The transverse-field Ising model on a 12-site fragment of the face-centred cubic lattice, at Γ = 2

With Pauli matrices on 12 sites, H = C − Γ Σ Xᵢ and C = Σ J ZᵢZⱼ over 23 bonds:
J = 1 on 1–2, 1–3, 1–4, 1–5, 1–6, 2–4, 2–6, 3–5, 3–6, 4–6, 5–6, 6–7, 7–8, 7–9, 7–10, 7–11, 7–12, 8–10, 8–12, 9–11, 9–12, 10–12, 11–12
Bound the lowest energy E₀.

Bounds are rounded outwards (lower ones down, upper ones up), and the values g(b) are rounded down before they are summed. Errors come from the printed bounds.

C is least, −11, in 2 configurations, such as {1,6,8,9,10,11} down, which frustrates 1–6, 2–4, 3–5, 7–12, 8–10, 9–11. So −11 − 12×2 = −35 ≤ E₀ ≤ −24, the energy with every X = 1. Give each site half of its bonds' energy, of size at most ½Σ|J|. Xᵢ anticommutes with that, so E₀ ≥ −8×√(2² + 1.5²) − 2×√(2² + 2.5²) − 2×√(2² + 3²) ≥ −33.615. That ignores frustration. Sharing out only 0.55C, and bounding the rest by C's minimum, E₀ ≥ −0.45×11 − 8×√(2² + 0.825²) − 2×√(2² + 1.375²) − 2×√(2² + 1.65²) ≥ −32.298.

No off-diagonal element is positive, so E₀ ≥ min Hψ/ψ over configurations, for any ψ > 0 (Barta). Take ψ = r^(C/2) with r = 0.827. If flipping site i raises C by 2bᵢ, then Hψ/ψ = Σ g(bᵢ) with g(b) = −b/2 − 2×0.827ᵇ, which is at least −3.64 at b = 6, −3.274 at 5, −2.936 at 4, −2.632 at 3, −2.368 at 2, −2.154 at 1, −2 at 0, −1.919 at −1, −1.925 at −2, −2.037 at −3, −2.276 at −4, −2.671 at −5, −3.252 at −6. The worst configuration at each value of C:
C | configurations | down spins of the worst | Hψ/ψ
−11 | 2 | {1,6,8,9,10,11} | 2g(4) + 2g(3) + 8g(1) ≥ −28.368
−9 | 34 | {1,6,8,9,10} | g(4) + 2g(3) + g(2) + 7g(1) + g(−1) ≥ −27.565
−7 | 208 | {1,6,8,9} | g(4) + 3g(3) + 4g(1) + g(0) + 3g(−1) ≥ −27.205
−5 | 576 | {2,3,4,5,7} | g(6) + g(4) + g(3) + 4g(1) + 4g(−1) + g(−3) ≥ −27.537
−3 | 824 | {1,8,9,10,11} | g(5) + g(3) + g(2) + 4g(1) + 4g(−1) + g(−4) ≥ −26.842
−1 | 696 | {1,6,8} | g(4) + 2g(3) + 4g(1) + g(−1) + g(−2) + 3g(−3) ≥ −26.771
1 | 528 | {1…5,7} | 2g(6) + 8g(−1) + 2g(−3) ≥ −26.706
3 | 480 | {2…11} | 2g(5) + 8g(−1) + 2g(−4) ≥ −26.452
5 | 300 | {1,6} | g(4) + g(3) + 4g(1) + 4g(−3) + g(−4) + g(−5) ≥ −27.279
7 | 140 | {2,3,4,5} | g(3) + g(2) + 4g(1) + 4g(−3) + g(−5) + g(−6) ≥ −27.687
9 | 144 | {2,3,4} | g(3) + 3g(1) + g(0) + g(−1) + 4g(−3) + g(−5) + g(−6) ≥ −27.084
11 | 96 | {2,3} | 2g(3) + 3g(−1) + g(−2) + 4g(−3) + g(−5) + g(−6) ≥ −27.017
13 | 24 | {1} | g(5) + 4g(−1) + 4g(−3) + g(−4) + g(−5) + g(−6) ≥ −27.297
15 | 24 | {2,4} | 2g(1) + g(−1) + g(−2) + 6g(−3) + g(−5) + g(−6) ≥ −26.297
17 | 16 | {2} | g(3) + g(−1) + 7g(−3) + g(−4) + g(−5) + g(−6) ≥ −27.009
21 | 2 | {1…6} | 8g(−3) + 2g(−4) + 2g(−5) ≥ −26.19
23 | 2 | {} | 8g(−3) + 2g(−5) + 2g(−6) ≥ −28.142
So Barta's bound is E₀ ≥ −28.368.

The eigenvector certifies −26.00285 ≤ E₀ ≤ −26.00284. It has mean X ≈ 0.94, and weight ≈ 0.0066 on the 2 minima of C. Optimized Barta and Rayleigh bounds, with sizes counted after symmetry, and errors from that upper end relative to the 2.00284 that it gains below −24:
  log ψ ∝ C (1 parameter): −28.339 (117%) and −25.957 (2.3%)
  a weight per bond (5 parameters): −27.097 (55%) and −25.978 (1.2%)
  + ZᵢZⱼ at distance 2 (8 parameters): −26.293 (14%) and −26.0015 (0.067%)
  + all ZᵢZⱼ (11 parameters): −26.268 (13%) and −26.00191 (0.046%)
  + any function of each bᵢ (19 parameters, 0.1 s): −26.053 (2.5%) and −26.00275 (<0.01%)
Minimizing ⟨H⟩ subject only to ⟨O†O⟩ ≥ 0 needs no enumeration. It gives −26.099 (4.8%; 36 moments) with O spanned by 1 and single Paulis, −26.099 (4.8%; 77 moments) with bond ZZ too and −26.00366 (0.041%; 413 moments, 1 s) with all bond strings.

The two simple lower bounds at other fields, each retuned, with wC shared out among the sites and the rest bounded by C's minimum:
Γ | w | anticommutation ≥ | r | Barta ≥ | E₀ ≤
0.25 | 0.05 | −13.69 | 0.565 | −12.28 | −11.28
1 | 0.25 | −21.66 | 0.739 | −18.32 | −15.44
3 | 0.8 | −42.95 | 0.8702 | −39.28 | −37.46
10 | 1 | −122.40 | 0.9537 | −121.20 | −120.52